Exactly solvable pieces for the SU(4) Heisenberg model on the frustrated bilayer breathing kagome lattice, J = (1/3, 1/4, 1, 1, 1/2)

SU(4) spins, each with four colours, sit on the infinite frustrated bilayer breathing kagome lattice. Its 2D cell has six sites (A1 to A6), and A4(0,−1) is A4 shifted by (0,−1) cells. Each cell's 27 bonds form five symmetry classes:
class 1, J₁ = 1/3: A1–A4, A1–A5, A2–A3, A2–A6, A3–A6, A4–A5 (in a layer, making triangles)
class 2, J₂ = 1/4: A1–A4(0,−1), A1–A5(1,−1), A2–A3(0,−1), A2–A6(1,−1), A3–A6(1,0), A4–A5(1,0) (in a layer, making triangles)
class 3, J₃ = 1: A1–A2, A3–A4, A5–A6 (rungs, making dimers)
class 4, J₄ = 1: A1–A3, A1–A6, A2–A4, A2–A5, A3–A5, A4–A6 (diagonals between the layers, making hexagons)
class 5, J₅ = 1/2: A1–A3(0,−1), A1–A6(1,−1), A2–A4(0,−1), A2–A5(1,−1), A3–A5(1,0), A4–A6(1,0) (diagonals between the layers, making hexagons)
H = Σ J Pᵢⱼ counts each bond once, and Pᵢⱼ swaps two sites' colours. Bound the ground-state energy per site, e.

Decimal bounds are rounded outwards (lower ones down, upper ones up). Gaps and percentages come from the printed numbers.

Let pₖ be the mean of ⟨P⟩ over class k. The classes have 1, 1, 1/2, 1 and 1 bonds per site, so e = (1/3)p₁ + (1/4)p₂ + (1/2)p₃ + p₄ + (1/2)p₅. An operator inequality on a small piece, averaged over its symmetry copies, constrains p₁, p₂, p₃, p₄ and p₅ in any state. Minimizing e under such constraints gives a lower bound. A piece's sites are numbered as listed. The sum C of all swaps within a set equals Σ (column − row) over the boxes of its Young diagram, which has at most four rows, and subsets' diagrams combine by the Littlewood–Richardson rule. Diagrams are given by row lengths, in the order of the C terms.

Single bonds allow −1 ≤ p₁, p₂, p₃, p₄, p₅ ≤ 1, so e ≥ −31/12, with the optimum p = (−1, −1, −1, −1, −1).

Stars.
(a) On the five-arm star {A1, A2, A3, A4, A5, A6}, P₁₂+P₁₃+P₁₄+P₁₅+P₁₆ = C(1…6) − C(2…6) has minimum −3, at [2,2,1,1] [2,2,1] (C = −5, −2) and [3,1³] [3,1,1] (C = −3, 0), and next −2, for example at [3,2,1] [3,2] (C = 0, 2). Its bonds 1–4, 1–5 (class 1), 1–2 (class 3) and 1–3, 1–6 (class 4) give 2p₁ + p₃ + 2p₄ ≥ −3, which the last optimum's −5 violates.
(b) The five-arm star {A1, A2, A3, A6, A3(0,−1), A6(1,−1)} has the levels of (a). Its bonds 1–2 (class 3), 1–3, 1–4 (class 4) and 1–5, 1–6 (class 5) give p₃ + 2p₄ + 2p₅ ≥ −3, which the last optimum's −5 violates.
(c) The five-arm star {A1, A2, A3, A6, A4(0,−1), A5(1,−1)} has the levels of (a). Its bonds 1–5, 1–6 (class 2), 1–2 (class 3) and 1–3, 1–4 (class 4) give 2p₂ + p₃ + 2p₄ ≥ −3, which the last optimum's −5 violates.
(d) On the seven-arm star {A1, A2, A3, A4, A5, A6, A3(0,−1), A6(1,−1)}, P₁₂+P₁₃+P₁₄+P₁₅+P₁₆+P₁₇+P₁₈ = C(1…8) − C(2…8) has minimum −3, at [3,2,2,1] [3,2,2] (C = −4, −1), [3,3,1,1] [3,3,1] (C = −2, 1), [4,2,1,1] [4,2,1] (C = 0, 3) and others, and next −2. Its bonds 1–4, 1–5 (class 1), 1–2 (class 3), 1–3, 1–6 (class 4) and 1–7, 1–8 (class 5) give 2p₁ + p₃ + 2p₄ + 2p₅ ≥ −3, which the last optimum's −7 violates.
By (a), (b), (c) and (d), e = (1/8)(2p₁ + p₃ + 2p₄) + (5/24)(p₃ + 2p₄ + 2p₅) + (1/8)(2p₂ + p₃ + 2p₄) + (1/24)(2p₁ + p₃ + 2p₄ + 2p₅) ≥ −3/8 − 5/8 − 3/8 − 1/8 = −3/2, now at p = (0, 0, −1, −1, 0).

Simplices.
(e) On the 6-site simplex {A1, A2, A3, A4, A5, A6}, the sum of the 15 swaps = C(1…6) has minimum −5, at [2,2,1,1], and next −3, for example at [2³]. Its six class-1, three class-3 and six class-4 bonds give 6p₁ + 3p₃ + 6p₄ ≥ −5, which the last optimum's −9 violates.
The new optimum also rests on a piece of an earlier kind.
(f) The seven-arm star {A1, A2, A3, A6, A3(0,−1), A4(0,−1), A5(1,−1), A6(1,−1)} has the levels of (d). Its bonds 1–6, 1–7 (class 2), 1–2 (class 3), 1–3, 1–4 (class 4) and 1–5, 1–8 (class 5) give 2p₂ + p₃ + 2p₄ + 2p₅ ≥ −3, which the last optimum's −3 just meets.
By (b), (c), (f) and (e), e = (5/24)(p₃ + 2p₄ + 2p₅) + (1/12)(2p₂ + p₃ + 2p₄) + (1/24)(2p₂ + p₃ + 2p₄ + 2p₅) + (1/18)(6p₁ + 3p₃ + 6p₄) ≥ −5/8 − 1/4 − 1/8 − 5/18 = −23/18, now at p = (2/3, 0, −1, −1, 0).

Complete multipartite pieces.
(g) On the complete bipartite graph of 3 + 3 sites {A1, A4, A5, A2, A3, A6}, P₁₄+P₁₅+P₁₆+P₂₄+P₂₅+P₂₆+P₃₄+P₃₅+P₃₆ = C(1…6) − C(4…6) − C(1…3) has minimum −5, at [2,2,1,1] [2,1] [2,1] (C = −5, 0, 0), and next −3, for example at [3,1³] [3] [1³] (C = −3, 3, −3). Its bonds 1–4, 2–5, 3–6 (class 3) and 1–5, 1–6, 2–4, 2–6, 3–4, 3–5 (class 4) give 3p₃ + 6p₄ ≥ −5, which the last optimum's −9 violates.
By (b), (f), (e) and (g), e = (1/8)(p₃ + 2p₄ + 2p₅) + (1/8)(2p₂ + p₃ + 2p₄ + 2p₅) + (1/18)(6p₁ + 3p₃ + 6p₄) + (1/36)(3p₃ + 6p₄) ≥ −3/8 − 3/8 − 5/18 − 5/36 = −7/6, now at p = (0, 0, 0, −5/6, −2/3).

Pieces with weighted inner bonds gain nothing, as p = (0, 0, −1/6, −3/4, −2/3) has the same energy and satisfies the earlier ones and all 933 inequalities kept for these pieces, which aren't listed here.

Trial states give upper bounds.
A group of n sites, antisymmetrized in n colours, has P = −1 inside. Between groups of n and m sites with s colours in common, ⟨P⟩ = s/(nm).
Colour {A1, A3, A4} with 1,2,3, {A2, A5, A6} with 2,3,4, {A1(0,1), A2(0,1), A5(0,1)} with 1,2,4 and {A3(0,1), A4(0,1), A6(0,1)} with 1,3,4, and repeat by (1,0) and (1,−2). Then p₁ = (4 × (−1) + 8 × 2/9)/12 = −5/27, p₂ = (11 × 2/9 + 1/3)/12 = 25/108, p₃ = (4 × (−1) + 2 × 2/9)/6 = −16/27, p₄ = (4 × (−1) + 8 × 2/9)/12 = −5/27 and p₅ = (11 × 2/9 + 1/3)/12 = 25/108, so e ≤ −479/1296 < −0.3695.
Colour {A1, A2, A3, A5} with 1,2,3,4, {A4, A6} with 1,2, {A1(0,1), A2(0,1), A5(1,0), A6(1,0)} with 1,2,3,4, {A3(0,1), A4(0,1), A5(0,1), A6(0,1)} with 1,2,3,4 and {A1(0,2), A2(0,2), A3(0,2), A4(0,2)} with 1,2,3,4, and repeat by (1,1) and (1,−2). Then p₁ = (6 × (−1) + 12 × 1/4)/18 = −1/6, p₂ = (2 × (−1) + 16 × 1/4)/18 = 1/9, p₃ = (7 × (−1) + 2 × 1/4)/9 = −13/18, p₄ = (8 × (−1) + 10 × 1/4)/18 = −11/36 and p₅ = (2 × (−1) + 16 × 1/4)/18 = 1/9, so e ≤ −23/36 < −0.6388.
Random colours have e = 31/48, and the second state gains 185/144 on that.

Each row keeps the pieces above it, except in the last column. Gaps run from the exact fractions above to the −23/36 of the second state, relative to that gain.
pieces added | inequalities kept for these pieces (the strongest for each left side) | e ≥ | gap | e ≥ from these and single bonds
single bonds | 10 | −2.5834 | 151% | −2.5834
stars | 80 | −1.5000 | 67% | −1.5000
simplices | 12 | −1.2778 | 50% | −1.6112
complete multipartite pieces | 33 | −1.1667 | 41% | −1.2362
pieces with weighted inner bonds | 933 | −1.1667 | 41% | −1.2084
The last column also rests on:
  6p₂ + 3p₃ + 6p₅ ≥ −5, from equal weights on the 6-site simplex {A1, A2, A3(0,−1), A4(0,−1), A5(1,−1), A6(1,−1)}
  2p₁ + 2p₃ + 4p₄ ≥ −4, from equal weights on the complete bipartite graph of 2 + 4 sites {A1, A4, A2, A3, A5, A6}
  3p₃ + 6p₅ ≥ −5, from equal weights on the complete bipartite graph of 3 + 3 sites {A1, A4(0,−1), A5(1,−1), A2, A3(0,−1), A6(1,−1)}
  4p₁ + 4p₂ + 4p₄ + 4p₅ ≥ −6, from equal weights on the complete bipartite graph of 2 + 8 sites {A1, A2, A3, A4, A5, A6, A3(0,−1), A4(0,−1), A5(1,−1), A6(1,−1)}
  5p₁ + 3p₃ + 10p₄ ≥ −8, from weights 3 (4–5, 4–6) and 1 (1–2, 1–3, 1–4, 1–5, 1–6, 2–3, 2–4, 2–5, 2–6, 3–4, 3–5, 3–6) on the 6-site piece {A2, A4, A6, A3, A1, A5}
  5p₂ + 3p₃ + 10p₅ ≥ −8, from weights 3 (4–5, 4–6) and 1 (1–2, 1–3, 1–4, 1–5, 1–6, 2–3, 2–4, 2–5, 2–6, 3–4, 3–5, 3–6) on the 6-site piece {A2, A4(0,−1), A6(1,−1), A3(0,−1), A1, A5(1,−1)}
  −6p₁ + 9p₃ + 18p₄ ≥ −15, from weights 3 (1–4, 1–5, 1–6, 2–4, 2–5, 2–6, 3–4, 3–5, 3–6) and −2 (1–2, 1–3, 2–3) on the 6-site piece {A2, A3, A6, A1, A4, A5}
  6p₁ + 9p₃ + 18p₄ ≥ −15, from weights 3 (1–4, 1–5, 1–6, 2–4, 2–5, 2–6, 3–4, 3–5, 3–6) and 2 (4–5, 4–6, 5–6) on the 6-site piece {A1, A4, A5, A2, A3, A6}
  for simplices, e = (5/24)p₃ + (2/3)p₄ + (1/4)p₅ + (1/24)(6p₂ + 3p₃ + 6p₅) + (1/18)(6p₁ + 3p₃ + 6p₄) ≥ −5/24 − 2/3 − 1/4 − 5/24 − 5/18 = −29/18
  for complete multipartite pieces, e = (1/24)(2p₁ + 2p₃ + 4p₄) + (7/72)(3p₃ + 6p₄) + (1/24)(3p₃ + 6p₅) + (1/16)(4p₁ + 4p₂ + 4p₄ + 4p₅) ≥ −1/6 − 35/72 − 5/24 − 3/8 = −89/72
  for pieces with weighted inner bonds, e = (3/40)(5p₁ + 3p₃ + 10p₄) + (1/20)(5p₂ + 3p₃ + 10p₅) + (1/96)(−6p₁ + 9p₃ + 18p₄) + (1/288)(6p₁ + 9p₃ + 18p₄) ≥ −3/5 − 2/5 − 5/32 − 5/96 = −29/24
Of the inequalities kept in all rows together, 1043 aren't printed above, as no bound in the table needs them.

So −1.1667 ≤ e ≤ −0.6388. The second state leaves slack 17/9 in (b), 19/9 in (f), 0 in (e) and 1 in (g). Multiplied by 1/8, 1/8, 1/18 and 1/36, that is 45%, 50%, 0% and 5% of the gap of 19/36. With e ≤ −23/36, single bonds and the lettered inequalities force p₄ ≤ 0.889; p₅ ≤ 0.723.

Varying J₄ alone also uses:
  2p₁ + p₃ + 2p₅ ≥ −3, from equal weights on the five-arm star {A1, A2, A4, A5, A3(0,−1), A6(1,−1)}
  6p₂ + 3p₃ + 6p₅ ≥ −5, as above
  3p₃ + 6p₅ ≥ −5, as above
  −p₁ + 4p₄ ≥ −3, from weights 2 (1–2, 1–3) and −1 (2–3) on the triangle {A1, A3, A6}
  2p₁ + 2p₃ − p₄ ≥ −3, from weights 2 (1–2, 1–3) and −1 (2–3) on the triangle {A1, A2, A4}
The bound is then a broken line:
J₄ | optimal p | e ≥
0 to 1/12 | (−2/3, 0, −11/15, 1/5, −7/15) | −37/45 + (1/5)J₄
1/12 to 1/3 | (−4/9, 0, −1, 1/9, −1/3) | −22/27 + (1/9)J₄
1/3 to 1/2 | (0, 0, −1, −1/3, −1/3) | −2/3 − (1/3)J₄
1/2 to 1 | (0, 0, −1/3, −2/3, −2/3) | −1/2 − (2/3)J₄
1 to 2 | (0, 0, −1/6, −3/4, −2/3) | −5/12 − (3/4)J₄